Coupled CH₃ and CD₃ tops in isopropylamine

In isopropylamine (SMILES CC(C)N), with the dihedral H–C–N–(lone pair) near 180°, top 1 is a CH₃ on C and top 2 a CD₃ on C. Let φᵢ be top i's angle from the potential's minimum, right-handed about the bond that points out to it. With pᵢ = −i∂/∂φᵢ, yᵢ = 1 − cos 3φᵢ and sᵢ = sin 3φᵢ, the model on the torus is, in cm⁻¹,

H = 5.5p₁² + 2.91p₂² − 0.25p₁p₂ + 642y₁ + 642y₂ + 67y₁y₂ − 94s₁s₂.

The potential was fitted to MP2/def2-TZVP energies of relaxed structures (rms error 5 cm⁻¹), and the kinetic terms come from the moments of inertia; the rounded numbers define H. Each pᵢ is conserved modulo 3. Let E(σ₁,σ₂) be the lowest level with pᵢ ≡ σᵢ, and bound E(0,0), E(1,0), E(0,1), E(1,1) and E(1,−1) well enough to order them. All claims are about this model, not about experiment.

Bounds, including derived ones and the separated tops' levels, are rounded outwards (lower ones down, upper ones up), unless marked ≈. The percentage comes from the printed numbers.

First separate the tops, using −0.25p₁p₂ ≥ −0.125(p₁² + p₂²), 67y₁y₂ ≥ 0 and −94s₁s₂ ≥ −47(s₁² + s₂²). Then H ≥ h₁ + h₂, with h₁ = 5.375p₁² + 642y₁ − 47s₁² and h₂ = 2.785p₂² + 642y₂ − 47s₂². Plane waves with a bounded tail give their two lowest levels from below: h₁ has 113.456 and 336.537 for σ = 0, and 113.456 and 336.537 for σ = ±1; h₂ has 82.034 and 244.253 for σ = 0, and 82.034 and 244.253 for σ = ±1. The sum of the two tops' lowest levels bounds a sector's lowest level. The smaller sum with one top excited, β, bounds its next level.

In every sector the separable bound is 195.49, and β = 357.709.

Against the upper bound E(0,0) ≤ 213.102252 found below, this is 17.6 too low (8.3% of E(0,0), in 400 ms), whereas the product state closest to the last Ritz vector below gives E(0,0) ≤ 213.37, 0.27 higher. Switching on one coupling at a time (uncertified), −0.25p₁p₂ moves the level by −0.025 and leaves a slack of 3.3; 67y₁y₂ moves the level by 0.47 and leaves a slack of 0.47; −94s₁s₂ moves the level by −0.46 and leaves a slack of 14.

In waves with pᵢ = σᵢ + 3kᵢ, the diagonal is the kinetic energy plus 1351, and the elements for a step in (p₁, p₂) are −354.5 for ±(3, 0), −354.5 for ±(0, 3), 40.25 for ±(3, 3) and −6.75 for ±(3, −3). Keep |kᵢ| ≤ M. The Ritz vector's mean and variance, evaluated exactly, go into Temple's inequality with β. In the table it first beats the separable bound at M = 4, where it is 213.640 − 592.60/(357.709 − 213.640) ≈ 209.53 for E(0,0). Differences between sectors are taken before the levels' bounds are rounded.

M | E(0,0) | E(1,0) − E(0,0) | E(0,1) − E(0,0) | E(1,1) − E(1,−1) | time
1 | no bound | no bound | no bound | no bound | 10 ms
2 | [16, 253] | [−246, 238] | [−241, 238] | [−255, 256] | 20 ms
3 | [184, 219] | [−37, 35] | [−36, 35] | [−40, 40] | 40 ms
4 | [209.5, 213.7] | [−4.5, 4.2] | [−4.8, 4.3] | [−6, 6] | 50 ms
5 | [212.81, 213.14] | [−0.35, 0.33] | [−0.42, 0.34] | [−0.46, 0.46] | 70 ms
6 | [213.087, 213.104] | [−0.017, 0.017] | [−0.025, 0.017] | [−0.026, 0.026] | 100 ms
7 | [213.10176, 213.10229] | [−0.0006, 0.0006] | [−0.0009, 0.0006] | [−0.0010, 0.0010] | 100 ms
8 | [213.102241, 213.102253] | [−0.8×10⁻⁵, 1.5×10⁻⁵] | [−2.2×10⁻⁵, 1.3×10⁻⁵] | [−2.3×10⁻⁵, 2.3×10⁻⁵] | 200 ms
9 | [213.102251, 213.102252] | [3.37×10⁻⁶, 3.72×10⁻⁶] | [−3.7×10⁻⁷, 1.9×10⁻⁷] | [−3.8×10⁻⁷, 3.8×10⁻⁷] | 300 ms
10 | [213.102251, 213.102252] | [3.5474×10⁻⁶, 3.5511×10⁻⁶] | [−2.9×10⁻⁹, 3.4×10⁻⁹] | [−4.5×10⁻⁹, 4.5×10⁻⁹] | 400 ms
11 | [213.102251, 213.102252] | [3.5492×10⁻⁶, 3.5493×10⁻⁶] | [1.389×10⁻⁹, 1.440×10⁻⁹] | [−3.8×10⁻¹¹, 3.8×10⁻¹¹] | 500 ms
12 | [213.102251, 213.102252] | [3.5492×10⁻⁶, 3.5493×10⁻⁶] | [1.4251×10⁻⁹, 1.4255×10⁻⁹] | [−2.3×10⁻¹³, 2.3×10⁻¹³] | 700 ms
13 | [213.102251, 213.102252] | [3.5492×10⁻⁶, 3.5493×10⁻⁶] | [1.4253×10⁻⁹, 1.4254×10⁻⁹] | [−1.1×10⁻¹⁵, 1.0×10⁻¹⁵] | 800 ms

The sign of E(1,0) − E(0,0) is fixed at M = 9, the sign of E(0,1) − E(0,0) is fixed at M = 11 and the sign of E(1,1) − E(1,−1) stays open. The splitting E(1,0) − E(0,0) is 106.40 to 106.41 kHz. For independent tops the splittings would add; here the mean of E(1,±1) departs from that by an amount in [−1.4×10⁻¹⁵, 1.5×10⁻¹⁵].

Gaps and ratios use the printed bounds unless stated. Intermediate decimals and uncertified values are each rounded from full precision. The conclusions use the row M = 13.